Free energy of the spin-½ Heisenberg antiferromagnet on the cubic net of linked octahedra at T = 4

The infinite cubic net of linked octahedra has sites A to F in each cell (x,y,z). The bonds are A–B, A–C, A–D, A–E, A–F(0,0,−1), B–C, B–D, B–E(0,−1,0), B–F, C–D(−1,0,0), C–E, C–F, D–E, D–F, E–F and their translates, where a bare letter means cell 0. Each site has Pauli matrices σ = (X, Y, Z), and H is the sum of σᵢ·σⱼ over bonds. Bound f = −T ln tr e^(−H/T) per site.

Bounds are rounded outwards (lower ones down, upper ones up). Gaps and their scale Δ come from the printed numbers, and Δ is rounded up.

Cover the lattice with copies of a tile of N sites. The product of their Gibbs states gives Nf ≤ −T ln tr e^(−H_tile/T) + ⟨cut bonds⟩ (Gibbs–Bogoliubov). For a lower bound, put bonds related by H's symmetries in one class, and divide each coupling in the tile by the share of its class that the tiles keep. H is then the mean of that tiling's symmetric images, and as f is concave in H, Nf is at least the scaled tile's free energy.

The tile 1 = A, 2 = B, 3 = C, 4 = D, 5 = E, 6 = F has these levels.
total spin 0: −12, −8 (×3), 0
total spin 1: −8 (×3), −4 (×3), 0 (×3)
total spin 2: 0 (×2), 4 (×3)
total spin 3: 12
The trace is e^(3) + 12e^(2) + 9e^(1) + 20 + 15e^(−1) + 7e^(−3) ≈ 159.1, and the cut bonds average zero, so f ≤ −3.3796. It lacks a class of bond, and so gives no lower bound.

These are the bounds from the most compact tiles found, with times that leave out that search.
N | bonds kept | f ≥ | f ≤ | time
6 | 12 of 15 | – | −3.3796 | 0.01 s
12 | 25 of 30 | −4.3054 | −3.4077 | 2 s

Now order the sites by z, then y, then x, then letter. Give each a shield, a few earlier sites, and let h be its bonds to earlier sites. By strong subadditivity, f is at least the mean over sites of ⟨h⟩ − T[S(site and shield) − S(shield)]. Each term alone is at least −T ln λmax(R), where R is e^(−h/T) traced over the site.
A has the earlier neighbour F(0,0,−1), and R = 2.227. Its shield then grows by D(−1,0,0), E(0,−1,0), F(0,1,−1), F(1,0,−1), E(1,−1,0).
B has the earlier neighbours A, E(0,−1,0), and R has eigenvalues 2.000, 2.621 (×3). Its shield then grows by D(−1,0,0), E(1,−1,0), F(1,0,−1), F(0,1,−1).
C has the earlier neighbours B, A, D(−1,0,0), and R has eigenvalues 2.227 (×4), 3.208 (×4). Its shield then grows by F(0,1,−1), E(1,−1,0), F(1,0,−1).
D has the earlier neighbours B, A, and R has eigenvalues 2.000, 2.621 (×3). Its shield then grows by C, E(1,−1,0), F(1,0,−1), F(0,1,−1).
E has the earlier neighbours D, C, A, and R has eigenvalues 2.227 (×4), 3.208 (×4). Its shield then grows by B, F(0,1,−1), F(1,1,−1).
F has the earlier neighbours E, D, C, B, and R has eigenvalues 2.000 (×2), 2.621 (×9), 4.027 (×5). Its shield then grows by F(−1,0,0), F(0,−1,0).
So −(2/3) ln(2.227 × 2.621 × 3.208 × 2.621 × 3.208 × 4.027) gives f ≥ −4.31. The Markov entropy decomposition instead minimizes that mean over density matrices that agree wherever their images under H's symmetries overlap, with shields grown to k sites. Its gap to the best tiling's f ≤ −3.4077 is given relative to Δ = 0.823, the most that the best lower bound lets f lie below −T ln 2.
k | unknown averages | f ≥ | gap/Δ | time
1 | 13 | −3.7151 | 37% | 0.4 s
2 | 14 | −3.6904 | 34% | 0.3 s
3 | 21 | −3.6085 | 24% | 0.3 s
4 | 83 | −3.5961 | 23% | 2 s
5 | 345 | −3.5952 | 23% | 10 s
6 | 1436 | −3.5951 | 23% | 66 s

These are some uncertified averages in the density matrices that attain those bounds, with a dash where none of them holds the sites.
average | k = 1 | k = 2 | k = 6
⟨XX⟩ on A, B | −0.201 | −0.200 | −0.180
⟨XX⟩ on A, F(0,0,−1) | −0.319 | −0.320 | −0.292
⟨ZZ⟩ on A, D(−1,0,0) | 0.200 | 0.175 | 0.040
⟨ZZ⟩ on F(0,0,−1), D(−1,0,0) | – | −0.417 | −0.011
⟨ZZ⟩ on D, C | 0.333 | 0.333 | 0.128

With translations as the only lattice symmetry, k = 4 gives −3.5995. For comparison, the high-temperature series −T ln 2 − (15/4)T⁻¹ + (3/2)T⁻² + (57/8)T⁻³ is no bound. It is set beside the bounds on f here.
T | k = 4 ≥ | tiles ≤ | series
16 | −11.319 | −11.277 | −11.317
8 | −5.987 | −5.901 | −5.977
4 | −3.597 | −3.407 | −3.505
2 | −2.800 | −2.388 | −1.996
1 | −2.764 | −2.070 | 4.182